A sum of squares for a Heisenberg magnet on a tree of eight sites

Site i has spin sᵢ and spin vector Sᵢ (ħ = 1). Enclose the lowest eigenvalue E₀ of
  (a) H = S₁·S₂ + S₂·S₃ + S₂·S₄ + 2S₄·S₅ + S₄·S₆ + 2S₆·S₇ + S₇·S₈, with all spins 1/2
  (b) H = S₁·S₂ + S₂·S₃ + S₂·S₄ + S₄·S₅ + S₄·S₆ + S₆·S₇ + S₇·S₈, with all spins 1/2

Bounds are rounded outwards (lower ones down, upper ones up). Percentages come from the rounded numbers as printed.

(a) The aim is to write the energy as a constant plus squares A†A, whose means cannot be negative. Write [i j] for 4Sᵢ·Sⱼ. For spins ½, [i j]² = 3 − 2[i j] and [i j][j k] + [j k][i j] = 2[i k]. H is unchanged by the site permutation (1 3). Average the ground state over the group that this generates, and write ≃ between operators that then have equal means. Let K = 4H ≃ 2[1 2] + [2 4] + 2[4 5] + [4 6] + 2[6 7] + [7 8], and take
  A₁ = 7 + 2[6 7] + [7 8]
    A₁² = 64 + 20[6 7] + 12[7 8] + 4[6 8]
  A₂ = 8 + [2 4] + 2[4 5] + [4 6]
    A₂² = 82 + 14[2 4] + 24[4 5] + 14[4 6] + 4[2 5] + 2[2 6] + 4[5 6]
  A₃ = 4 + [1 2] + [2 3]
    A₃² = 22 + 6[1 2] + 6[2 3] + 2[1 3] ≃ 22 + 12[1 2] + 2[1 3]
  A₄ = [2 4] + 2[2 5]
    A₄² = 15 − 2[2 4] + 4[4 5] − 8[2 5]
  A₅ = [4 6] + 2[5 6]
    A₅² = 15 − 2[4 6] + 4[4 5] − 8[5 6]
Let W = 10A₁² + 9A₂² + 20A₃² + 3A₄² + 3A₅², and compare it with the energy term by term:
operator | coefficient in W | in 120K
[1 2] | 20·12 = 240 | 240
[2 4] | 9·14 + 3·(−2) = 120 | 120
[4 5] | 9·24 + 3·4 + 3·4 = 240 | 240
[4 6] | 9·14 + 3·(−2) = 120 | 120
[6 7] | 10·20 = 200 | 240
[7 8] | 10·12 = 120 | 120
[6 8] | 10·4 = 40 | 0
[2 5] | 9·4 + 3·(−8) = 12 | 0
[2 6] | 9·2 = 18 | 0
[5 6] | 9·4 + 3·(−8) = 12 | 0
[1 3] | 20·2 = 40 | 0
1 | 10·64 + 9·82 + 20·22 + 3·15 + 3·15 = 1908 | 0
So 120K ≃ W − 1908 + 40[6 7] − 40[6 8] − 12[2 5] − 18[2 6] − 12[5 6] − 40[1 3]. As ⟨W⟩ ≥ 0 and each bracket is −3 or 1, 4E₀ ≥ (−1908 − 120 − 40 − 12 − 18 − 12 − 40)/120 = −215/12 ≥ −17.9167.

For an upper bound, take a + 2b − 2c − d, where a = (1,2)(3,6)(4,5)(7,8), b = (1,8)(2,3)(4,5)(6,7), c = (1,2)(3,8)(4,5)(6,7), d = (1,5)(2,3)(4,6)(7,8) are products of singlets (↑↓ − ↓↑)/√2. Between two of them, Sᵢ·Sⱼ is −3/4 or 3/4 times the overlap if their bonds link i to j in an odd or even number of steps, and otherwise 0. So
  ⟨a|H|a⟩ = (3/4)(−1 − 2 − 1) = −3
  ⟨a|b⟩ = 1/4, ⟨a|H|b⟩ = (3/16)(−1 − 1 − 2 − 2 − 1) = −21/16
  ⟨a|c⟩ = −1/2, ⟨a|H|c⟩ = (−3/8)(−1 − 2 − 2 − 1) = 9/4
  ⟨a|d⟩ = −1/4, ⟨a|H|d⟩ = (−3/16)(−1 − 1 − 1 − 2 − 1 − 1) = 21/16
  ⟨b|H|b⟩ = (3/4)(−1 − 2 − 2) = −15/4
  ⟨b|c⟩ = −1/2, ⟨b|H|c⟩ = (−3/8)(−1 − 1 − 2 − 2) = 9/4
  ⟨b|d⟩ = −1/4, ⟨b|H|d⟩ = (−3/16)(−1 − 2 − 1 − 2 − 1) = 21/16
  ⟨c|H|c⟩ = (3/4)(−1 − 2 − 2) = −15/4
  ⟨c|d⟩ = 1/8, ⟨c|H|d⟩ = (3/32)(−1 − 1 − 1 − 2 − 1 − 2 − 1) = −27/32
  ⟨d|H|d⟩ = (3/4)(−1 − 1 − 1) = −9/4
and ⟨H⟩ = [−3 + 4·(−21/16) − 4·(9/4) − 2·(21/16) + 4·(−15/4) − 8·(9/4) − 4·(21/16) + 4·(−15/4) + 4·(−27/32) − 9/4]/[1 + 4·(1/4) − 4·(−1/2) − 2·(−1/4) + 4 − 8·(−1/2) − 4·(−1/4) + 4 + 4·(1/8) + 1] = −315/76 ≤ −4.1447.

Hence −4.4792 ≤ E₀ ≤ −4.1447, a gap of 8.1% of the trial energy's depth below the spectrum's mean (at 0). Numerically (uncertified) E₀ ≈ −4.2647, so the lower bound has 64% of the slack.

(b) Average as before. Let K = 4H ≃ 2[1 2] + [2 4] + [4 5] + [4 6] + [6 7] + [7 8], and take
  A₁ = 8 + [2 4] + 2[4 5] + 2[4 6]
    A₁² = 91 + 14[2 4] + 24[4 5] + 24[4 6] + 4[2 5] + 4[2 6] + 8[5 6]
  A₂ = 11 + 3[1 2] + 3[2 3] + [2 4]
    A₂² = 178 + 48[1 2] + 48[2 3] + 20[2 4] + 18[1 3] + 6[1 4] + 6[3 4] ≃ 178 + 96[1 2] + 20[2 4] + 18[1 3] + 12[1 4]
  A₃ = 4 + [6 7] + [7 8]
    A₃² = 22 + 6[6 7] + 6[7 8] + 2[6 8]
Let W = 2A₁² + A₂² + 8A₃²:
operator | in W | in 48K
[1 2] | 96 | 96
[2 4] | 2·14 + 20 = 48 | 48
[4 5] | 2·24 = 48 | 48
[4 6] | 2·24 = 48 | 48
[6 7] | 8·6 = 48 | 48
[7 8] | 8·6 = 48 | 48
[2 5] | 2·4 = 8 | 0
[2 6] | 2·4 = 8 | 0
[5 6] | 2·8 = 16 | 0
[1 3] | 18 | 0
[1 4] | 12 | 0
[6 8] | 8·2 = 16 | 0
1 | 2·91 + 178 + 8·22 = 536 | 0
So 48K ≃ W − 536 − 8[2 5] − 8[2 6] − 16[5 6] − 18[1 3] − 12[1 4] − 16[6 8]. Thus 4E₀ ≥ (−536 − 8 − 8 − 16 − 18 − 12 − 16)/48 = −307/24 ≥ −12.7917.

For an upper bound, take 3a − 3b − 2c − 2d, where a = (1,2)(3,5)(4,6)(7,8), b = (1,6)(2,3)(4,5)(7,8), c = (1,5)(2,4)(3,6)(7,8), d = (1,2)(3,8)(4,5)(6,7). So
  ⟨a|H|a⟩ = (3/4)(−1 − 1 − 1) = −9/4
  ⟨a|b⟩ = −1/4, ⟨a|H|b⟩ = (−3/16)(−1 − 1 − 1 − 1 − 1 − 1) = 9/8
  ⟨a|c⟩ = −1/4, ⟨a|H|c⟩ = (−3/16)(−1 − 1 − 1 − 1 − 1 − 1) = 9/8
  ⟨a|d⟩ = −1/4, ⟨a|H|d⟩ = (−3/16)(−1 − 1 − 1 − 1 − 1) = 15/16
  ⟨b|H|b⟩ = (3/4)(−1 − 1 − 1) = −9/4
  ⟨b|c⟩ = 1/4, ⟨b|H|c⟩ = (3/16)(−1 − 1 − 1 − 1 − 1 − 1) = −9/8
  ⟨b|d⟩ = 1/4, ⟨b|H|d⟩ = (3/16)(−1 − 1 − 1 − 1 − 1) = −15/16
  ⟨c|H|c⟩ = (3/4)(−1 − 1) = −3/2
  ⟨c|d⟩ = 1/4, ⟨c|H|d⟩ = (3/16)(−1 − 1 − 1 − 1 − 1) = −15/16
  ⟨d|H|d⟩ = (3/4)(−1 − 1 − 1) = −9/4
and ⟨H⟩ = [9·(−9/4) − 18·(9/8) − 12·(9/8) − 12·(15/16) + 9·(−9/4) + 12·(−9/8) + 12·(−15/16) + 4·(−3/2) + 8·(−15/16) + 4·(−9/4)]/[9 − 18·(−1/4) − 12·(−1/4) − 12·(−1/4) + 9 + 12·(1/4) + 12·(1/4) + 4 + 8·(1/4) + 4] = −531/178 ≤ −2.9831.

Hence −3.1980 ≤ E₀ ≤ −2.9831, a gap of 7.2% of the trial energy's depth below the spectrum's mean (at 0). Numerically E₀ ≈ −3.0873, so the lower bound has 52% of the slack.